A strict-correlation bound on the ground state of four electrons hopping on 11 sites of a triangular lattice

A finite lattice model has four spin-½ electrons, at most two per site. Along two unit vectors at 60°, the sites are A (3,0), B (2,1), C (3,1), D (1,2), E (2,2), F (3,2), G (1,3), H (2,3), J (0,4), K (1,4), L (1,5):

    A
   B C
  D E F
   G H
  J K
     L

The Coulomb pair energy 120/r is rounded to w = 120, 69, 60, 45, 40, 35, 33, 28 at squared distances r² = 1, 3, 4, 7, 9, 12, 13, 19. A pair on one site has w = 240. A trap 6r² around E gives the rounded site energies v = A 18, B 6, C 6, D 6, E 0, F 6, G 6, H 6, J 24, K 18, L 42. With n_i counting the particles on site i, the Hamiltonian is Ĥ = T + Σ v_i n_i + W, where W is the total repulsion and T hops with amplitude −t = −50 along the bonds AB, AC, BC, BD, BE, CE, CF, DE, DG, EF, EG, EH, FH, GH, GJ, GK, HK, JK, KL. E₀ is its lowest eigenvalue.

Bounds are rounded outwards (lower ones down, upper ones up). Gaps come from the printed numbers.

The pair energies are
    A   B   C   D   E   F   G   H   J   K   L
A 240 120 120  60  69  60  45  45  33  35  28
B     240 120 120 120  69  69  60  45  45  33
C         240  69 120 120  60  69  40  45  35
D             240 120  60 120  69  69  60  40
E                 240 120 120 120  60  69  45
F                     240  69 120  45  60  45
G                         240 120 120 120  60
H                             240  69 120  69
J                                 240 120  69
K                                     240 120
L                                         240

Upper bounds. Without hopping, the best configuration (list of occupied sites) is ADFL, with repulsion 60 + 60 + 28 + 60 + 40 + 45 = 293 and site energy 72, so E₀ ≤ 365. A trial vector from diagonalizing 3025 states of least |S_z| gives E₀ ≤ −93.95, with ⟨n⟩ = A 0.42, B 0.44, C 0.47, D 0.19, E 0.37, F 0.22, G 0.42, H 0.31, J 0.36, K 0.55, L 0.25. Gaps are relative to the 458.95 that hopping gains.

Lower bounds. For any potential u, Ĥ = (T + Σ (v_i + u_i) n_i) + (W − Σ u_i n_i). The first part describes free fermions, and is at least the sum of its lowest filled levels, which are rounded down here. The second is classical, and is at least its minimum over the 880 configurations.
1. Take u = 0. The filled levels sum to −2·193.60 − 2·107.88 = −602.96. The classical minimum is 280, at AFJL. So E₀ ≥ −322.96 (gap 50%).
2. Take u = −v, which leaves bare hopping. The filled levels sum to −2·199.49 − 2·120.72 = −640.42. The classical minimum is 293 + 72 = 365, at ADFL. So E₀ ≥ −275.42 (gap 40%).
3. Take the mean field of the trial occupations, Σ_{j≠i} w_ij ⟨n_j⟩ + 120⟨n_i⟩, rounded and shifted: u = (37, 95, 94, 86, 146, 77, 128, 113, 52, 89, 0). The filled levels sum to −2·87.87 − 2·26.72 = −229.18. The classical minimum is 385 − 345 = 40, at CDHJ. So E₀ ≥ −189.18 (gap 21%).
4. Maximize over u, which is Kohn–Sham theory with the strictly correlated functional, and round: u = (27, 83, 94, 65, 143, 65, 104, 95, 38, 85, 0). The filled levels sum to −2·99.22 − 2·36.05 = −270.54. The classical minimum is 413 − 320 = 93, at ADEK (tied with 10 others). So E₀ ≥ −177.54 (gap 18%).

Before u is rounded, mixtures of the free ground states and of the classical minima share one density, A 0.46, B 0.47, C 0.44, D 0.22, E 0.35, F 0.21, G 0.47, H 0.32, J 0.37, K 0.50, L 0.17 (uncertified; rounding makes them total 3.98). The determinant of the filled levels is itself a trial state, with energy at most −72.7. The gap of 83.59 has two sources: the trial vector lies 15.45 above step 4's sum of levels and 68.14 above its classical minimum. Eight of the vector's likeliest configurations are
configuration | repulsion W | Σu | W − Σu above its minimum | probability
BCGK | 120 + 69 + 45 + 60 + 45 + 120 = 459 | 366 | 0 | 0.018
ACGK | 120 + 45 + 35 + 60 + 45 + 120 = 425 | 310 | 22 | 0.013
BCJK | 120 + 45 + 45 + 40 + 45 + 120 = 415 | 300 | 22 | 0.012
AEGK | 69 + 45 + 35 + 120 + 69 + 120 = 458 | 359 | 6 | 0.012
BCHK | 120 + 60 + 45 + 69 + 45 + 120 = 459 | 357 | 9 | 0.011
ABGK | 120 + 45 + 35 + 69 + 45 + 120 = 434 | 299 | 42 | 0.011
CEGK | 120 + 60 + 45 + 120 + 69 + 120 = 534 | 426 | 15 | 0.010
CEJK | 120 + 40 + 45 + 60 + 69 + 120 = 454 | 360 | 1 | 0.0094

Changing the hopping, with u optimized anew and each gap relative to that hopping's gain:
t | E₀ ≥, with u = 0 | E₀ ≥, best u | E₀ ≤ | gap
2 | 278.5 | 361.92 | 363.85 | 168%
8 | 209.5 | 314.55 | 344.57 | 147%
20 | 59.3 | 187.01 | 249.24 | 54%
50 | −323.0 | −177.54 | −93.95 | 18%
80 | −706.7 | −555.99 | −465.88 | 11%
200 | −2243.1 | −2086.44 | −1989.06 | 4.1%